Is the CCSD density matrix that of any state? 1,3,4-thiadiazole (C₂H₂N₂S) with C–H at 1.8 Å, (10e, 9o)

The model geometry is planar C2v, with these bond lengths in Å: C1–N1, C2–N2 1.28; each C–S 1.74; N1–N2 1.32; C1–H1, C2–H2 1.07. Angles: C2–S–C1 85°, H1–C1–S 122°. From there C1–H1 and C2–H2 are set to 1.8 Å, the pieces moving rigidly. H is the Coulomb Hamiltonian of 10 electrons in the 9 natural orbitals of a ¹A₁ CASSCF/6-31G solution, with 17 inner orbitals (10 a₁, 1 b₁, 6 b₂) kept full. This finite model is defined by its integrals in double precision, and its lower bounds say nothing about the continuum.

Orbitals (C2v labels; main atomic weights):
1 (b₁): π(C–S); S 3p 86%, C 2p 14%
2 (b₁): π(C–N, N–N); N 2p 77%, C 2p 22%
3 (a₂): π(C–N); C 2p 64%, N 2p 36%
4 (a₁): σ(C–H); H 1s 43%, C 2p 36%
5 (b₂): σ(C–H); H 1s 47%, C 2p 39%
6 (a₁): σ*(C–H); H 1s 57%, C 2p 24%
7 (b₂): σ*(C–H); H 1s 52%, C 2p 32%
8 (b₁): π*(C–N, C–S); C 2p 64%, N 2p 23%
9 (a₂): π*(C–N, N–N); N 2p 64%, C 2p 36%

The determinant Φ with occupations |222220000⟩ lies at −582.8209 hartree. E is H's lowest singlet eigenvalue, in millihartree (mEh) from there, and −E will be called the correlation energy. Which positivity conditions do the CCSD moments break, and does that take the CCSD energy below E?

Energy bounds are rounded outwards (lower ones down, upper ones up), and the Hartree–Fock, MP2, CCSD and CCSD(T) energies towards E. The bounds' gaps, and the percentages that follow, come from the printed numbers.

⟨H⟩ is linear in the one- and two-electron density matrices (the moments), so its minimum under conditions that every state obeys is a lower bound, here certified in interval arithmetic. The minimizing moments are called the optimum. With annihilators a, occupations n = a†a and their total N, ⟨B†B⟩ ≥ 0 for any linear combination B of monomials aa (D), a†a† (Q) or a†a (G). For aaa (T1) or a†aa (T2), the three-electron terms cancel in ⟨B†B + BB†⟩ ≥ 0. The moments are spin-invariant, and obey the sum rules ⟨X(N − 10)⟩ = ⟨XS_z⟩ = 0 for X = 1 or a†a.

Full CI (1,368 ¹A₁ functions) gives a state Ψ with the leading weights |222220000⟩ 0.787, |222111100⟩ 0.055, |211220011⟩ 0.029, |220220020⟩ 0.019, |222202000⟩ 0.015, |222200200⟩ 0.014. Ψ proves E ≤ −170.327 and is numerically exact, so a lower bound's gap to that is its own slack. MP2, CCSD (iterated from the CISD amplitudes) and CCSD(T) are floating-point values for the same H, on the restricted Hartree–Fock solution that Φ relaxes to. Its HOMO–LUMO gap is 0.51 hartree. In mEh from Φ, it lies at −0.750, MP2 at −99.107, CCSD at −169.522 and CCSD(T) at −170.189.

The CCSD moments are symmetrized matrix elements between its left (Λ) and right states. They obey the sum rules and give its energy, but since the two states differ, squares need not be positive. Like the optima, they are uncertified. In this selection, n with no arrow counts both spins, and S is an orbital's spin.
rounded mean of | Ψ | CCSD | DQG+T1+T2 | DQG
n₁ | 1.994 | 1.994 | 1.993 | 1.985
n₂ | 1.934 | 1.935 | 1.934 | 1.922
n₃ | 1.886 | 1.886 | 1.884 | 1.867
n₄ | 1.865 | 1.865 | 1.865 | 1.862
n₅ | 1.856 | 1.856 | 1.855 | 1.845
n₆ | 0.142 | 0.143 | 0.144 | 0.167
n₇ | 0.136 | 0.136 | 0.137 | 0.143
n₈ | 0.106 | 0.105 | 0.108 | 0.124
n₉ | 0.081 | 0.079 | 0.082 | 0.086
a†₈↑a†₈↓a₃↓a₃↑ | −0.146 | −0.149 | −0.146 | −0.137
a†₆↑a†₆↓a₅↓a₅↑ | −0.129 | −0.131 | −0.130 | −0.142
a†₇↑a†₇↓a₅↓a₅↑ | −0.125 | −0.124 | −0.125 | −0.136
S₄·S₅ | −0.045 | −0.049 | −0.045 | −0.038
S₆·S₇ | −0.045 | −0.049 | −0.045 | −0.041

An eigenvalue is the least value of a condition's mean square over B with coefficients of norm 1. For the CCSD moments:
condition | eigenvalue | its operator B
D | −0.00040 | 0.66 a₇↓a₇↑ − 0.59 a₈↓a₈↑ + 0.40 a₆↓a₆↑ + 0.14 a₅↓a₅↑ + 0.13 a₄↓a₄↑ + …
Q | −0.00045 | 0.58 a†₂↑a†₃↓ − 0.58 a†₂↓a†₃↑ + 0.38 a†₄↑a†₅↓ − 0.38 a†₄↓a†₅↑ + 0.10 a†₈↑a†₉↓ + …
G | −0.0012 | 0.47 a†₃↑a₈↑ + 0.47 a†₃↓a₈↓ − 0.38 a†₄↑a₇↑ − 0.38 a†₄↓a₇↓ − 0.32 a†₅↑a₆↑ + …
T1 | −0.00027 | 0.92 a₈↓a₈↑a₁↑ + 0.20 a₉↓a₉↑a₂↑ − 0.15 a₉↑a₈↓a₃↑ + 0.14 a₃↓a₃↑a₁↑ − 0.12 a₇↓a₇↑a₁↑ + …
T2 | −0.0026 | 0.32 n₇↑a₅↑ + 0.31 n₆↓a₅↑ + 0.30 n₇↓a₅↑ + 0.30 n₆↑a₅↑ + 0.23 a†₆↑a₇↑a₄↑ + …

CCSD violates D, for example on orbitals 4, 5 [σ(C–H)] and 7 [σ*(C–H)]. Take B₁ = a₄↓a₄↑, B₂ = a₅↓a₅↑ and B₃ = a₇↓a₇↑.
rounded mean of | Ψ | CCSD
B₁†B₁ = n₄↑n₄↓ | 0.89792 | 0.89537
B₂†B₂ = n₅↑n₅↓ | 0.89361 | 0.89081
B₃†B₃ = n₇↑n₇↓ | 0.03342 | 0.03103
B₁†B₂ = a†₄↑a†₄↓a₅↓a₅↑ | 0.03018 | 0.03263
B₁†B₃ = a†₄↑a†₄↓a₇↓a₇↑ | −0.11428 | −0.11624
B₂†B₃ = a†₅↑a†₅↓a₇↓a₇↑ | −0.12510 | −0.12397
For B = 2B₁ + 2B₂ + 15B₃, the last column gives ⟨B†B⟩ = 4×0.89537 + 4×0.89081 + 225×0.03103 + 8×0.03263 − 60×0.11624 − 60×0.12397 = −0.02509, against 0.56426 in Ψ.

CCSD violates Q, for example on orbitals 2 [π(C–N, N–N)], 8 [π*(C–N, C–S)] and 9 [π*(C–N, N–N)]. Take B₁ = a†₉↑a†₉↓, B₂ = a†₈↑a†₈↓ and B₃ = a†₂↑a†₂↓.
rounded mean of | Ψ | CCSD
B₁†B₁ = (1−n₉↑)(1−n₉↓) = 1 − n₉↑ − n₉↓ + n₉↑n₉↓ | 0.93941 | 0.93961
B₂†B₂ = (1−n₈↑)(1−n₈↓) = 1 − n₈↑ − n₈↓ + n₈↑n₈↓ | 0.92325 | 0.92287
B₃†B₃ = (1−n₂↑)(1−n₂↓) = 1 − n₂↑ − n₂↓ + n₂↑n₂↓ | 0.01450 | 0.01362
B₁†B₂ = a₉↓a₉↑a†₈↑a†₈↓ = a†₈↑a†₈↓a₉↓a₉↑ | 0.01927 | 0.01962
B₁†B₃ = a₉↓a₉↑a†₂↑a†₂↓ = a†₂↑a†₂↓a₉↓a₉↑ | −0.10058 | −0.10228
B₂†B₃ = a₈↓a₈↑a†₂↑a†₂↓ = a†₂↑a†₂↓a₈↓a₈↑ | −0.05587 | −0.05288
For B = 2B₁ + B₂ + 17B₃, the last column gives ⟨B†B⟩ = 4×0.93961 + 0.92287 + 289×0.01362 + 4×0.01962 − 68×0.10228 − 34×0.05288 = −0.05699, against 0.20945 in Ψ.

CCSD violates G, for example on orbitals 3 [π(C–N)], 4, 5 [σ(C–H)], 7 [σ*(C–H)], 8 [π*(C–N, C–S)] and 9 [π*(C–N, N–N)]. Take B₁ = a†₉↓a₅↓, B₂ = a†₈↓a₄↓ and B₃ = a†₃↑a₇↑.
rounded mean of | Ψ | CCSD
B₁†B₁ = n₅↓(1−n₉↓) = n₅↓ − n₅↓n₉↓ | 0.89123 | 0.88897
B₂†B₂ = n₄↓(1−n₈↓) = n₄↓ − n₄↓n₈↓ | 0.88501 | 0.88173
B₃†B₃ = (1−n₃↑)n₇↑ = n₇↑ − n₃↑n₇↑ | 0.00551 | 0.00178
B₁†B₂ = a†₅↓a₉↓a†₈↓a₄↓ = −a†₅↓a†₈↓a₉↓a₄↓ | −0.00099 | −0.00110
B₁†B₃ = a†₅↓a₉↓a†₃↑a₇↑ = a†₃↑a†₅↓a₉↓a₇↑ | 0.01923 | 0.01888
B₂†B₃ = a†₄↓a₈↓a†₃↑a₇↑ = a†₃↑a†₄↓a₈↓a₇↑ | −0.03376 | −0.03563
For B = B₁ − 2B₂ − 45B₃, the last column gives ⟨B†B⟩ = 0.88897 + 4×0.88173 + 2025×0.00178 + 4×0.00110 − 90×0.01888 − 180×0.03563 = −0.08781, against 7.78548 in Ψ.

CCSD violates T1, for example on orbitals 1 [π(C–S)], 2 [π(C–N, N–N)], 3 [π(C–N)], 6 [σ*(C–H)] and 8 [π*(C–N, C–S)]. Take B₁ = a₂↓a₂↑a₁↑, B₂ = a₃↓a₃↑a₁↑, B₃ = a₆↓a₆↑a₁↑ and B₄ = a₈↓a₈↑a₁↑ (braces are anticommutators).
rounded mean of | Ψ | CCSD
{B₁†, B₁} = n₁↑n₂↑n₂↓ + (1−n₁↑)(1−n₂↑)(1−n₂↓) = 1 − n₁↑ − n₂↑ − n₂↓ + n₁↑n₂↑ + n₁↑n₂↓ + n₂↑n₂↓ | 0.945866 | 0.945959
{B₂†, B₂} = n₁↑n₃↑n₃↓ + (1−n₁↑)(1−n₃↑)(1−n₃↓) | 0.916716 | 0.916311
{B₃†, B₃} = n₁↑n₆↑n₆↓ + (1−n₁↑)(1−n₆↑)(1−n₆↓) | 0.039259 | 0.036881
{B₄†, B₄} = n₁↑n₈↑n₈↓ + (1−n₁↑)(1−n₈↑)(1−n₈↓) | 0.027788 | 0.027093
{B₁†, B₂} = [n₁↑ + (1−n₁↑)]a†₂↑a†₂↓a₃↓a₃↑ = a†₂↑a†₂↓a₃↓a₃↑ | 0.017191 | 0.017561
{B₁†, B₃} = [n₁↑ + (1−n₁↑)]a†₂↑a†₂↓a₆↓a₆↑ = a†₂↑a†₂↓a₆↓a₆↑ | −0.000810 | −0.000900
{B₁†, B₄} = [n₁↑ + (1−n₁↑)]a†₂↑a†₂↓a₈↓a₈↑ = a†₂↑a†₂↓a₈↓a₈↑ | −0.055874 | −0.052883
{B₂†, B₃} = [n₁↑ + (1−n₁↑)]a†₃↑a†₃↓a₆↓a₆↑ = a†₃↑a†₃↓a₆↓a₆↑ | −0.005699 | −0.005195
{B₂†, B₄} = [n₁↑ + (1−n₁↑)]a†₃↑a†₃↓a₈↓a₈↑ = a†₃↑a†₃↓a₈↓a₈↑ | −0.146366 | −0.149421
{B₃†, B₄} = [n₁↑ + (1−n₁↑)]a†₆↑a†₆↓a₈↓a₈↑ = a†₆↑a†₆↓a₈↓a₈↑ | 0.002925 | 0.002923
For B = 2B₁ + 6B₂ − 2B₃ + 37B₄, the last column gives ⟨B†B + BB†⟩ = 4×0.945959 + 36×0.916311 + 4×0.036881 + 1369×0.027093 + 24×0.017561 + 8×0.000900 − 148×0.052883 + 24×0.005195 − 444×0.149421 − 148×0.002923 = −0.039995, against 1.851132 in Ψ.

The lower bounds L are:
conditions | L | gap over −E | seconds
DQ | −1626.094 | 855% | 0.2
DQG | −186.620 | 9.6% | 0.3
DQG+T1 | −176.130 | 3.4% | 0.8
DQG+T1+T2 | −171.103 | 0.46% | 6.3
Each comes with an identity ⟨H⟩ − L = a sum of squares, which holds for any moments that obey the sum rules. Split by condition, the certificates found give, in mEh:
certificate | moments | D | Q | G | T1 | T2 | rounding | ⟨H⟩ − L
DQ | Ψ | 305.109 | 1150.658 | – | – | – | 0.000 | 1455.767
DQ | CCSD | 304.844 | 1151.727 | – | – | – | 0.001 | 1456.572
DQG | Ψ | 1.778 | 3.423 | 11.092 | – | – | 0.000 | 16.293
DQG | CCSD | 1.576 | 3.446 | 12.075 | – | – | 0.001 | 17.098
DQG+T1 | Ψ | 0.037 | 0.516 | 2.378 | 2.871 | – | 0.001 | 5.803
DQG+T1 | CCSD | 0.018 | 0.309 | 3.292 | 2.989 | – | 0.000 | 6.608
DQG+T1+T2 | Ψ | 0.036 | 0.027 | 0.308 | 0.011 | 0.394 | 0.000 | 0.776
DQG+T1+T2 | CCSD | −0.015 | 0.002 | 0.697 | 0.015 | 0.883 | −0.001 | 1.581

CCSD is at least 0.805 mEh above E (about 0.47% of −E), although no state has its moments. CCSD(T) is at least 0.138 mEh above E (about 0.081% of −E). MP2 is at least 71.220 mEh above E (about 42% of −E).